Free energy of the general five-state clock model on the trilayer square lattice

The infinite trilayer square lattice has sites A, B and C in each cell (x,y). The bonds are A–A(1,0), A–A(0,1), A–B, B–B(1,0), B–B(0,1), B–C, C–C(1,0), C–C(0,1) and their translates, where a bare letter means cell 0. Each site has an arrow at 0 to 4 times 72°. δᵢⱼ is 1 for parallel arrows, aᵢⱼ is 1 for arrows 72° apart, and both are otherwise 0. The Boltzmann weight has a factor (4/3)^δᵢⱼ · (2/3)^aᵢⱼ for each bond. Z sums these weights on a box of N sites with free boundaries. Bound p = lim (ln Z)/N, which is −βf per site.

Bounds are rounded outwards (lower ones down, upper ones up). Gaps and percentages come from the printed numbers.

Give the states 0, 1, 2, 3, 4 independent probabilities (1/7, 3/14, 3/14, 1/7, 2/7) on A and C; (1/9, 2/9, 2/9, 1/9, 1/3) on B. By Gibbs–Bogoliubov, p is at least any state's entropy plus its mean log weight, here 1.55705 + 0.59024 ln(4/3) + 0.97724 ln(2/3), so p ≥ 1.3306.

Order the sites by y, then x, then letter, and write the weight as a product of one factor W per site, which depends on that site and on a few earlier ones, its shield. Summing over the last site turns its W into a number R(shield), and so on backwards, so each site multiplies Z by between min R and max R. Moving a positive factor from some sites in one W to their translates in another leaves p unchanged, and can make R more even. Each site is numbered 0, and its shield 1, 2, … is the first k of its list, but always includes those before the semicolon, with which it interacts.
A: A(−1,0), A(0,−1); B(−1,0), B(0,−1), A(1,−1), B(1,−1)
B: A, B(−1,0), B(0,−1); C(−1,0), B(1,−1), C(0,−1)
C: B, C(−1,0), C(0,−1); C(1,−1), B(1,−1), C(2,−1)
Shield states are listed up to rotations and reflections of all the spins together.

With nothing moved, only the sites that interact with site 0 matter.
A: W = (4/3)^(δ₀₁ + δ₀₂) · (2/3)^(a₀₁ + a₀₂), so R(00) = 16/9 + 2×4/9 + 2 = 14/3, R(01) = 2×8/9 + 2×2/3 + 1 = 37/9, R(02) = 2×4/3 + 4/9 + 2×2/3 = 40/9.
B: W = (4/3)^(δ₀₁ + δ₀₂ + δ₀₃) · (2/3)^(a₀₁ + a₀₂ + a₀₃), so R(000) = 64/27 + 2×8/27 + 2 = 134/27, R(001) = R(010) = R(011) = 32/27 + 16/27 + 2/3 + 1 + 4/9 = 35/9, R(002) = R(020) = R(022) = 16/9 + 8/27 + 4/3 + 2/3 + 4/9 = 122/27, R(012) = R(014) = R(021) = 2×8/9 + 16/27 + 2×2/3 = 100/27, R(013) = R(023) = R(024) = 2×8/9 + 2×4/9 + 4/3 = 4.
C: W = (4/3)^(δ₀₁ + δ₀₂ + δ₀₃) · (2/3)^(a₀₁ + a₀₂ + a₀₃), so R(000) = 64/27 + 2×8/27 + 2 = 134/27, R(001) = R(010) = R(011) = 32/27 + 16/27 + 2/3 + 1 + 4/9 = 35/9, R(002) = R(020) = R(022) = 16/9 + 8/27 + 4/3 + 2/3 + 4/9 = 122/27, R(012) = R(014) = R(021) = 2×8/9 + 16/27 + 2×2/3 = 100/27, R(013) = R(023) = R(024) = 2×8/9 + 2×4/9 + 4/3 = 4.
Hence 37/9 × 100/27 × 100/27 ≤ e^(3p) ≤ 14/3 × 134/27 × 134/27, and 1.344 ≤ p ≤ 1.582.

At k = 4, move factors from 1,2 of B to 0,3 of A; 1,2 of C to 0,4 of B; 2,3 of C to 0,4 of C and 1,3 of B to 0,4 of A.
A: W = (4/3)^(δ₀₁ + δ₀₂) · (2/3)^(a₀₁ + a₀₂) · (10/9)^(−a₀₄ + δ₀₃) · (16/17)^a₀₃. The 63 sums run from R(0124) = 0.8000 + 0.8366 + 0.7407 + 0.8471 + 0.6667 ≈ 3.891 to R(0000) = 1.9753 + 2×0.3765 + 2 ≈ 4.728.
B: W = (4/3)^(δ₀₁ + δ₀₂ + δ₀₃) · (2/3)^(a₀₁ + a₀₂ + a₀₃) · (9/10)^(−a₁₃ + δ₁₂) · (18/17)^δ₀₄ · (17/16)^a₁₂. The 63 sums run from R(0014) = 1.1852 + 0.5926 + 0.6667 + 1 + 0.4706 ≈ 3.915 to R(0111) = 0.6996 + 1.4815 + 0.5247 + 1.1806 + 0.7870 ≈ 4.673.
C: W = (4/3)^(δ₀₁ + δ₀₂ + δ₀₃) · (2/3)^(a₀₁ + a₀₂ + a₀₃) · (17/18)^(−δ₀₄ + δ₁₂ + δ₂₃). The 63 sums run from R(0014) = 1.11934 + 0.55967 + 0.62963 + 0.94444 + 0.44444 ≈ 3.698 to R(0200) = 1.8824 + 0.2963 + 1.3333 + 0.6667 + 0.4444 ≈ 4.623.
Hence, rounding outwards, 3.891 × 3.915 × 3.697 ≤ e^(3p) ≤ 4.729 × 4.674 × 4.624, and 1.343 ≤ p ≤ 1.543.

Next, arbitrary moved factors are optimized for each side separately, the lower one by a local search. The upper bound is then the Markov entropy decomposition, which replaces the entropy per site by that of a site given its shield. Gaps are relative to Δ = p − 1.3304, the gain over uniformly random states, which is 0.104 at the midpoint of the best bounds.
k | shield states | p ≥ | p ≤ | gap/Δ | time
2 | 29 | 1.344 | 1.582 | 229% | 0.2 s
3 | 39 | 1.347 | 1.547 | 192% | 0.2 s
4 | 189 | 1.361 | 1.510 | 143% | 0.4 s
5 | 939 | 1.389 | 1.480 | 88% | 4 s
6 | 4,689 | 1.409 | 1.460 | 49% | 3 s

Adding B(1,−1) for A, C(0,−1) for B and C(2,−1) for C at k = 6 divides the gap by 1.8, while adding B(−1,0) for A at k = 3 removes 16% of it. The Bethe approximation, 1.4255, is not excluded by the bounds. At k = 4, the upper bound is 1.582 with nothing moved, no better with one-site factors and 1.510 with pairs, as with all factors.

The local distribution that attains the k = 6 upper bound has, uncertified, ⟨δᵢⱼ⟩ = 0.344 and ⟨aᵢⱼ⟩ = 0.220, against 0.221 and 0.366 in the product state. With the weight (2/3)^(aᵢⱼ) changed to w^(aᵢⱼ), the bounds on p are these.
w | product state ≥ | k = 4 ≥ | k = 4 ≤
1/3 | 1.105 | 1.124 | 1.330
1/2 | 1.176 | 1.207 | 1.401
3/5 | 1.250 | 1.287 | 1.463
2/3 | 1.330 | 1.361 | 1.510
3/4 | 1.456 | 1.477 | 1.576
4/5 | 1.524 | 1.542 | 1.618
7/8 | 1.620 | 1.635 | 1.684